From DQ towards DQG, one inequality at a time: H₂SiAlH with its H1–Al–Si–H2 dihedral at 90°, (6e, 7o)

The model geometry is Cs, with these bond lengths in Å: Al–Si 2.27; Al–H1 1.60; Si–H2, Si–H3 1.63. Angles: H2–Si–Al 56°, H1–Al–Si 156°. Dihedral: H2–Si–Al–H1 −50°. From there the two halves turn rigidly about Al–Si, until the dihedral H1–Al–Si–H2 is 90°. H is the Coulomb Hamiltonian of 6 electrons in the 7 natural orbitals of a singlet CASSCF/cc-pVDZ solution, with 12 inner orbitals kept full. This finite model is defined by its integrals in double precision, and its lower bounds say nothing about the continuum.

Orbitals (main atomic weights):
1: σ(Al–Si, Si–H); Si 3p 30%, H2 1s 21%, H3 1s 20%
2: mixed; Si 3p 43%, H2 1s 28%
3: on Si; Si 3p 43%, Si 3s 39%
4: mixed; Si 3p 43%, Al 3p 16%, Al 3s 16%, non-valence 10%
5: σ*(Al–Si, Si–H3); Si 3p 44%, Al 3p 22%, non-valence 14%
6: σ*(Al–Si, Si–H2); Si 3p 54%, Al 3s 10%, non-valence 14%
7: mixed; Al 3p 43%, H2 1s 23%, non-valence 28%

The determinant Φ with occupations |2220000⟩ lies at −532.4921 hartree. E is H's lowest singlet eigenvalue, in millihartree (mEh) from there, and −E will be called the correlation energy. Starting from the DQ lower bound, how much does each short violated inequality of type G buy?

Energy bounds are rounded outwards (lower ones down, upper ones up). The gaps and percentages that follow come from the printed numbers.

⟨H⟩ is linear in the one- and two-electron density matrices (the moments), so its minimum under conditions that every state obeys is a lower bound, here certified in interval arithmetic. The minimizing moments are called the optimum. With annihilators a, occupations n = a†a and their total N, ⟨B†B⟩ ≥ 0 for any linear combination B of monomials aa (D), a†a† (Q) or a†a (G). The moments are spin-invariant, and obey the sum rules ⟨X(N − 6)⟩ = ⟨XS_z⟩ = 0 for X = 1 or a†a.

Full CI (490 singlet functions) gives a state Ψ with the leading weights |2220000⟩ 0.935, |2200200⟩ 0.0064, |2202000⟩ 0.0061, |2200020⟩ 0.0059, |2022000⟩ 0.0032, |1210110⟩ 0.0031 and occupations 1.973, 1.957, 1.936, 0.042, 0.036, 0.031, 0.024. Ψ proves E ≤ −62.11 and is numerically exact, so a lower bound's gap to that is its own slack. DQ gives E ≥ −294.9, a gap of 375% of the correlation energy, and DQG gives E ≥ −75.40 (21%, in 0.2 s). Each step below finds a few monomials that expose a violation in the last optimum, imposes the condition on all their combinations (a small block of its matrix), and minimizes again. Progress is given as a share of the way from DQ to DQG. Moments are uncertified, and those of the DQ optimum include the occupations 1.764, 1.720, 1.759, 0.215, 0.218, 0.207, 0.118.

Step 1. The optimum violates G on orbitals 1 [σ(Al–Si, Si–H)] and 3 [on Si]. Take B₁ = a†₃↓a₁↓ and B₂ = a†₁↑a₃↑.
rounded mean of | Ψ | DQ
B₁†B₁ = n₁↓(1−n₃↓) = n₁↓ − n₁↓n₃↓ | 0.030 | −0.018
B₂†B₂ = (1−n₁↑)n₃↑ = n₃↑ − n₁↑n₃↑ | 0.011 | −0.020
B₁†B₂ = a†₁↓a₃↓a†₁↑a₃↑ = a†₁↑a†₁↓a₃↓a₃↑ | 0.007 | 0.076
The last column's −0.020 for B₂ is already impossible, and the cross term makes it worse. For B = B₁ − B₂, ⟨B†B⟩ = −0.018 − 0.020 − 2×0.076 = −0.190, against 0.027 in Ψ. Then E ≥ −291.0, up by 3.9, and 1.8% of the way.

Step 2. The optimum violates G on orbitals 2 [mixed] and 3 [on Si]. Take B₁ = a†₂↑a₃↑ and B₂ = a†₃↓a₂↓.
rounded mean of | Ψ | after step 1
B₁†B₁ = (1−n₂↑)n₃↑ = n₃↑ − n₂↑n₃↑ | 0.018 | 0.001
B₂†B₂ = n₂↓(1−n₃↓) = n₂↓ − n₂↓n₃↓ | 0.029 | −0.001
B₁†B₂ = a†₃↑a₂↑a†₃↓a₂↓ = a†₃↑a†₃↓a₂↓a₂↑ | 0.008 | 0.061
The last column's −0.001 for B₂ is already impossible, and the cross term makes it worse. For B = B₁ − B₂, ⟨B†B⟩ = 0.001 − 0.001 − 2×0.061 = −0.122, against 0.031 in Ψ. Then E ≥ −289.0, up by 2.0, and 2.7% of the way.

Step 3. The optimum violates G on orbital 3 [on Si]. For B = a†₃↑a₃↓, B†B = (1−n₃↑)n₃↓ = n₃↓ − n₃↑n₃↓ has the mean 0.010 in Ψ, but −0.042 in that optimum. Then E ≥ −287.1, up by 1.9, and 3.6% of the way.

Step 4. The optimum violates G on orbitals 4 [mixed], 5 [σ*(Al–Si, Si–H3)], 6 [σ*(Al–Si, Si–H2)] and 7 [mixed]. Take B₁ = a†₅↓a₆↓ and B₂ = a†₄↑a₇↑.
rounded mean of | Ψ | after step 3
B₁†B₁ = (1−n₅↓)n₆↓ = n₆↓ − n₅↓n₆↓ | 0.014 | −0.004
B₂†B₂ = (1−n₄↑)n₇↑ = n₇↑ − n₄↑n₇↑ | 0.011 | −0.005
B₁†B₂ = a†₆↓a₅↓a†₄↑a₇↑ = −a†₄↑a†₆↓a₇↑a₅↓ | −0.001 | −0.040
The last column's −0.005 for B₂ is already impossible, and the cross term makes it worse. For B = B₁ + B₂, ⟨B†B⟩ = −0.004 − 0.005 − 2×0.040 = −0.089, against 0.023 in Ψ. Then E ≥ −284.7, up by 2.4, and 4.6% of the way.

Step 5. The optimum violates G on orbitals 5 [σ*(Al–Si, Si–H3)] and 6 [σ*(Al–Si, Si–H2)]. Take B₁ = a†₅↑a₆↑ and B₂ = a†₆↓a₅↓.
rounded mean of | Ψ | after step 4
B₁†B₁ = (1−n₅↑)n₆↑ = n₆↑ − n₅↑n₆↑ | 0.014 | 0.024
B₂†B₂ = n₅↓(1−n₆↓) = n₅↓ − n₅↓n₆↓ | 0.017 | 0.017
B₁†B₂ = a†₆↑a₅↑a†₆↓a₅↓ = a†₆↑a†₆↓a₅↓a₅↑ | 0.009 | 0.047
In the last column the cross term's size exceeds the Cauchy–Schwarz limit √(0.024×0.017) = 0.020. For B = B₁ − B₂, ⟨B†B⟩ = 0.024 + 0.017 − 2×0.047 = −0.053, against 0.013 in Ψ. Then E ≥ −284.2, up by 0.5, and 4.9% of the way.

Step 6. The optimum violates G on orbitals 4 [mixed], 5 [σ*(Al–Si, Si–H3)], 6 [σ*(Al–Si, Si–H2)] and 7 [mixed]. Take B₁ = a†₆↑a₅↑ and B₂ = a†₄↑a₇↑.
rounded mean of | Ψ | after step 5
B₁†B₁ = n₅↑(1−n₆↑) = n₅↑ − n₅↑n₆↑ | 0.017 | 0.023
B₂†B₂ = (1−n₄↑)n₇↑ = n₇↑ − n₄↑n₇↑ | 0.011 | 0.017
B₁†B₂ = a†₅↑a₆↑a†₄↑a₇↑ = −a†₄↑a†₅↑a₇↑a₆↑ | 0.001 | 0.043
In the last column the cross term's size exceeds the Cauchy–Schwarz limit √(0.023×0.017) = 0.020. For B = B₁ − B₂, ⟨B†B⟩ = 0.023 + 0.017 − 2×0.043 = −0.046, against 0.026 in Ψ. Then E ≥ −283.0, up by 1.2, and 5.4% of the way.

Step 7. The optimum violates G on orbitals 4 [mixed], 5 [σ*(Al–Si, Si–H3)], 6 [σ*(Al–Si, Si–H2)] and 7 [mixed]. Take B₁ = a†₆↑a₅↑, B₂ = a†₅↓a₆↓ and B₃ = a†₄↑a₇↑.
rounded mean of | Ψ | after step 6
B₁†B₁ = n₅↑(1−n₆↑) = n₅↑ − n₅↑n₆↑ | 0.017 | 0.033
B₂†B₂ = (1−n₅↓)n₆↓ = n₆↓ − n₅↓n₆↓ | 0.014 | 0.031
B₃†B₃ = (1−n₄↑)n₇↑ = n₇↑ − n₄↑n₇↑ | 0.011 | 0.024
B₁†B₂ = a†₅↑a₆↑a†₅↓a₆↓ = a†₅↑a†₅↓a₆↓a₆↑ | 0.009 | 0.032
B₁†B₃ = a†₅↑a₆↑a†₄↑a₇↑ = −a†₄↑a†₅↑a₇↑a₆↑ | 0.001 | 0.028
B₂†B₃ = a†₆↓a₅↓a†₄↑a₇↑ = −a†₄↑a†₆↓a₇↑a₅↓ | −0.001 | −0.027
For B = B₁ − B₂ − B₃, the last column gives ⟨B†B⟩ = 0.033 + 0.031 + 0.024 − 2×0.032 − 2×0.028 − 2×0.027 = −0.086, against 0.020 in Ψ. Then E ≥ −279.5, up by 3.5, and 7.0% of the way.

Step 8. The optimum violates G on orbitals 5 [σ*(Al–Si, Si–H3)] and 6 [σ*(Al–Si, Si–H2)]. Take B₁ = a†₆↑a₆↓ and B₂ = a†₅↑a₅↓.
rounded mean of | Ψ | after step 7
B₁†B₁ = (1−n₆↑)n₆↓ = n₆↓ − n₆↑n₆↓ | 0.006 | 0.008
B₂†B₂ = (1−n₅↑)n₅↓ = n₅↓ − n₅↑n₅↓ | 0.008 | −0.004
B₁†B₂ = a†₆↓a₆↑a†₅↑a₅↓ = a†₅↑a†₆↓a₆↑a₅↓ | 0.000 | 0.023
The last column's −0.004 for B₂ is already impossible, and the cross term makes it worse. For B = B₁ − B₂, ⟨B†B⟩ = 0.008 − 0.004 − 2×0.023 = −0.042, against 0.014 in Ψ. Then E ≥ −279.1, up by 0.4, and 7.2% of the way.

Step 9. The optimum violates G on orbitals 4 [mixed], 5 [σ*(Al–Si, Si–H3)], 6 [σ*(Al–Si, Si–H2)] and 7 [mixed]. Take B₁ = a†₆↑a₇↑, B₂ = a†₄↑a₅↑ and B₃ = a†₅↓a₄↓.
rounded mean of | Ψ | after step 8
B₁†B₁ = (1−n₆↑)n₇↑ = n₇↑ − n₆↑n₇↑ | 0.011 | 0.033
B₂†B₂ = (1−n₄↑)n₅↑ = n₅↑ − n₄↑n₅↑ | 0.016 | 0.029
B₃†B₃ = n₄↓(1−n₅↓) = n₄↓ − n₄↓n₅↓ | 0.019 | 0.023
B₁†B₂ = a†₇↑a₆↑a†₄↑a₅↑ = a†₄↑a†₇↑a₆↑a₅↑ | 0.001 | 0.035
B₁†B₃ = a†₇↑a₆↑a†₅↓a₄↓ = a†₅↓a†₇↑a₆↑a₄↓ | −0.001 | −0.019
B₂†B₃ = a†₅↑a₄↑a†₅↓a₄↓ = a†₅↑a†₅↓a₄↓a₄↑ | 0.008 | 0.032
For B = B₁ − B₂ + B₃, the last column gives ⟨B†B⟩ = 0.033 + 0.029 + 0.023 − 2×0.035 − 2×0.019 − 2×0.032 = −0.087, against 0.026 in Ψ. Then E ≥ −278.3, up by 0.8, and 7.6% of the way.

Step 10. The optimum violates G on orbital 4 [mixed]. For B = a†₄↑a₄↓, B†B = (1−n₄↑)n₄↓ = n₄↓ − n₄↑n₄↓ has the mean 0.008 in Ψ, but −0.012 in that optimum. Then E ≥ −278.1, up by 0.2, and 7.7% of the way.

Some later steps, taken in the same way:
step | type | the block's lowest eigenvalue | E ≥ | of the way | gap over −E
15 | G | −0.016 | −276.1 | 8.6% | 345%
20 | G | −0.0078 | −274.7 | 9.2% | 342%
30 | G | −0.0050 | −273.6 | 9.7% | 341%
40 | G | −0.00091 | −273.4 | 9.8% | 340%

At step 10, withdrawing the block of step 1, 2, 3, 4, 5, 6, 7, 8, 9 or 10 would cost 0.5, 0.2, 0.2, under 0.1, under 0.1, under 0.1, 4.3, 0.5, 0.9 or 0.2 mEh. After step 40, the whole matrix still has an eigenvalue of −0.89 in G.